Local energies of the spin-1 Heisenberg trimerized chain with rhombic anisotropy

Each cell n ∈ ℤ has spins aₙ, bₙ and cₙ of length 1 (ħ = 1), and

H = Σₙ [aₙ·bₙ + bₙ·cₙ + 0.75 cₙ·aₙ₊₁ − [(aˣₙ)² − (aʸₙ)²] − [(bˣₙ)² − (bʸₙ)²] − [(cˣₙ)² − (cʸₙ)²]].

Bound the ground-state energy per cell, e, by Barta's inequality with Jastrow functions.

Bounds are rounded outwards (lower ones down, upper ones and ⟨H⟩ up). Gaps come from the printed bounds.

Turning a₁, c₁, b₂, a₃, c₃, b₄, … by π about z leaves no positive off-diagonal element. The ground state is then nonnegative, so for any ψ > 0, e is an average of the local energy Hψ/ψ per cell over configurations, and at least its minimum. For spins of length s and z component m, put ψ = φ Π √binomial(2s, s + m). A step from m to m ± 1 then contributes s ∓ m in place of a square root. A pattern lists the sites in the order a₁, b₁, c₁, a₂, … and repeats. In patterns, +, 0 and − are m = 1, 0 and −1.

For φ = 1 the local energy is −0.25 on +++, −2.75 on ++0, −7.25 on ++−, −3.25 on +0+, −8.25 on +−+ and −11.25 on +−+−+−, and a search of all patterns finds nothing lower than −11.25.

For φ = Πₙ u^((aᶻₙ)² + (bᶻₙ)² + (cᶻₙ)²), lowering aᶻₙ and raising bᶻₙ multiplies φ by u^(−2aᶻₙ + 2bᶻₙ + 2); lowering bᶻₙ and raising cᶻₙ, by u^(−2bᶻₙ + 2cᶻₙ + 2); lowering cᶻₙ and raising aᶻₙ₊₁, by u^(−2cᶻₙ + 2aᶻₙ₊₁ + 2); lowering aᶻₙ twice, by 1; lowering bᶻₙ twice, by 1; lowering cᶻₙ twice, by 1 (with the values before the move).

pattern | local energy | at u = 5/3
+++ | −0.25 | −0.2500
++0 | −2.75 | −2.7500
++− | −3.75 − 3.5u⁻² | −5.0100
+0+ | −3.25 | −3.2500
+−+ | −4.25 − 4u⁻² | −5.6900
000 | −2.75u² | −7.6389
+−+−+− | −5.75 − 5.5u⁻² | −7.7300

Each piece of the local energy depends on at most two consecutive spins, so a configuration is a path through overlapping words, and the lowest is a cycle. The table shows a few, including the lowest from a search of them all, the pattern +−+−+−, so e ≥ −7.73.

For φ = Πₙ u^((aᶻₙ)² + (cᶻₙ)²) v^(aᶻₙbᶻₙ + bᶻₙcᶻₙ) w^((bᶻₙ)²) t^(cᶻₙaᶻₙ₊₁), lowering aᶻₙ and raising bᶻₙ multiplies φ by u^(−2aᶻₙ + 1) v^(aᶻₙ − bᶻₙ + cᶻₙ − 1) w^(2bᶻₙ + 1) t^(−cᶻₙ₋₁); lowering bᶻₙ and raising cᶻₙ, by u^(2cᶻₙ + 1) v^(−aᶻₙ + bᶻₙ − cᶻₙ − 1) w^(−2bᶻₙ + 1) t^(aᶻₙ₊₁); lowering cᶻₙ and raising aᶻₙ₊₁, by u^(−2cᶻₙ + 2aᶻₙ₊₁ + 2) v^(−bᶻₙ + bᶻₙ₊₁) t^(cᶻₙ − aᶻₙ₊₁ − 1); lowering aᶻₙ twice, by v^(−2bᶻₙ) t^(−2cᶻₙ₋₁); lowering bᶻₙ twice, by v^(−2aᶻₙ − 2cᶻₙ); lowering cᶻₙ twice, by v^(−2bᶻₙ) t^(−2aᶻₙ₊₁).

pattern | local energy | at u = 9/7, v = 7/9, w = 6/5, t = 4/5
+++ | 2.75 − v⁻⁴ − 2v⁻²t⁻² | −5.1484
++0 | 0.25 − 2v⁻² − uv⁻¹w⁻¹t | −4.1582
++− | −1.75 − 1.5u⁻²t − 2u⁻¹w⁻¹t − v⁻²t² − v²t² | −4.9581
+0+ | 0.75 − 2(u⁻¹vwt⁻¹ + t⁻²) | −4.1898
+−+ | −1.25 − 4u⁻¹v²w⁻¹t⁻¹ − 2v²t⁻² − v⁴ | −5.4668
000 | −2uv⁻¹w − 0.75u²t⁻¹ | −5.5171
++−−−+ | −0.25 − 2u⁻¹w⁻¹t⁻¹ − v⁻²t⁻² − v²t⁻² | −5.3985
+0−−0+ | 0.75 − 2(u⁻¹v⁻¹wt⁻¹ + t⁻²) | −5.3750
+−+−+− | −2.75 − 1.5u⁻²v²t − 4u⁻¹v²w⁻¹t − 2v²t² − v⁴ | −5.5841

With words of four spins, the search finds no cycle below the pattern +−+−+−, so e ≥ −5.5841.

A matrix-product state of bond dimension 32 gives e ≤ −4.948. Each row below optimizes one factor for every product of z components of its type and of even degree. Distances count places in the order above. The factors printed above were simplified, so a row of the same type can do better. A gap is the distance to −4.948 as a fraction of |e| ≈ 4.948.

products | factors | e ≥ | gap | some lowest patterns | ⟨H⟩ in ψ | time
one site | 3 | −7.712 | 56% | 000, +−+−+− | −4.342 | 0.01 s
pairs, distance ≤ 1 | 6 | −5.504 | 11% | +++, 000, ++−−−+ | −4.893 | 0.04 s
pairs, distance ≤ 2 | 9 | −5.464 | 10% | 000, ++0−−0, +0−−0+ | −4.892 | 0.06 s
pairs, distance ≤ 3 | 12 | −5.414 | 9.4% | +++, 000, +−+−+− | −4.889 | 0.3 s
degree ≤ 4, distance ≤ 1 | 9 | −5.336 | 7.8% | 000, ++0−−0, +0−−0+ | −4.914 | 0.03 s
degree ≤ 4, distance ≤ 2 | 24 | −5.208 | 5.3% | 000, +++−−−, ++−−−+ | −4.917 | 0.3 s

So local energies and that state give −5.208 ≤ e ≤ −4.948. The lower bound comes from the optimized factors of the row “degree ≤ 4, distance ≤ 2”, by a separate certificate that is not printed. For comparison, locally translation-invariant density matrices on five spins give e ≥ −5.018 (0.4 s), a gap of 0.070, which is 3.7 times narrower than the 0.260 of local energies. Altogether, with those density matrices, −5.018 ≤ e ≤ −4.948.